Three spinless fermions in a triple well, in one dimension

Three spinless fermions (ħ = m = 1) move in the continuum on the whole line, in the potential v(x) = −5/cosh²(x + 2) − 5/cosh²(x) − 5/cosh²(x − 2). They have the Gaussian repulsion w(r) = 4 exp(−r²). E is the lowest level, and E′ the second level.

Bounds, including those on v and orbital energies, are rounded outwards (lower ones down, upper ones up). Gaps come from the printed numbers.

Cutting the line at ±8 with Neumann conditions can only lower E, and v ≥ −0.001 outside. With one, two or three particles out there, their repulsion dropped and the rest bounded as below, the energy is at least −8.961 − 0.001 = −8.962, −4.844 − 2 × 0.001 = −4.846 or −3 × 0.001 = −0.003. So a lower bound for |x| < 8 holds on the whole line, up to −8.962.

Inside the cuts, orbitals 1 to 7 have energies of at least −4.844, −4.329, −3.947, −2.723, −1.804, −0.919, −0.206. Dropping w gives E ≥ −4.844 − 4.329 − 3.947 = −13.120.

A preliminary trial state gives E ≤ −12.29. Bazley's inequality w ≥ P[P(w + c)⁻¹P]⁻¹P − c holds for any projection P and shift c > 0. If P keeps the orbital products with energy under the cutoff −12.29 + 3c, all others stay at or above −12.29, and a finite matrix gives the bound. Projected singly, the pairs in the orbitals (1,2,3), even or odd under exchange, would trade means for harmonic means:
pair | number | ⟨w⟩ | 1/⟨1/(w + 0.1)⟩ − 0.1
(1,2) odd | 1 | 0.918 − 0.570 ≈ 0.348 | 0.063
(1,3) odd | 1 | 1.035 − 0.598 ≈ 0.437 | 0.098
(2,3) odd | 1 | 1.185 − 0.893 ≈ 0.292 | 0.033
First order is about −13.120 + 0.348 + 0.437 + 0.292 ≈ −12.043. The cutoff −11.99 keeps one state and gives −12.872. The best trial state's main configurations in the first eight orbitals have these uncertified weights.
orbitals | energy | in that matrix's lowest state | in the best trial state
(1,2,3) | −4.844 − 4.329 − 3.947 = −13.120 | 1.0000 | 0.9180
(1,3,4) | −4.844 − 3.947 − 2.723 = −11.514 | left out | 0.0568
(1,2,5) | −4.844 − 4.329 − 1.804 = −10.977 | left out | 0.0092
(2,3,5) | −4.329 − 3.947 − 1.804 = −10.080 | left out | 0.0059
(3,4,5) | −3.947 − 2.723 − 1.804 = −8.474 | left out | 0.0039
(2,4,6) | −4.329 − 2.723 − 0.919 = −7.971 | left out | 0.0014
(2,3,7) | −4.329 − 3.947 − 0.206 = −8.482 | left out | 0.0012
all others | – | under 0.0005 | 0.0036

Rayleigh–Ritz with walls at ±8 gives upper bounds, and gaps are relative to w's effect, 0.825.
c | cutoff | Neumann states | lower | upper | gap | time
0.1 | −11.99 | 1 | −12.88 | −12.04 | 102% | 20 ms
0.3 | −11.39 | 3 | −12.68 | −12.18 | 61% | 20 ms
1 | −9.29 | 11 | −12.37 | −12.23 | 17% | 30 ms
2 | −6.29 | 67 | −12.306 | −12.289 | 2.1% | 40 ms
3 | −3.29 | 200 | −12.2966 | −12.2946 | 0.24% | 50 ms
5 | 2.71 | 791 | −12.295354 | −12.295261 | 0.011% | 0.27 s
So −12.295354 ≤ E ≤ −12.295261. Removing particles in turn leaves two particles in [−8.96087, −8.96085], costing 3.334391 to 3.334504, then one particle in [−4.84348, −4.84347], costing 4.11737 to 4.11740.

The same method encloses the other states.
state | bound without w (inside the cuts) | main orbitals and weight | lower | upper | minus E
second level | −11.896 | (1,2,4), 77% | −10.662057 | −10.661992 | [1.633204, 1.633362]
third level | −11.514 | (1,3,4), 55% | −10.10554 | −10.10542 | [2.189721, 2.189934]

Other repulsions give:
w | E | E′ − E
0.4 exp(−r²) | [−13.01441, −13.01440] | [1.28769, 1.28805]
exp(−r²) | [−12.87023, −12.86950] | [1.37090, 1.37313]
2 exp(−r²) | [−12.6554, −12.6537] | [1.4827, 1.4873]
6 exp(−r²) | [−12.0049, −12.0031] | [1.7121, 1.7156]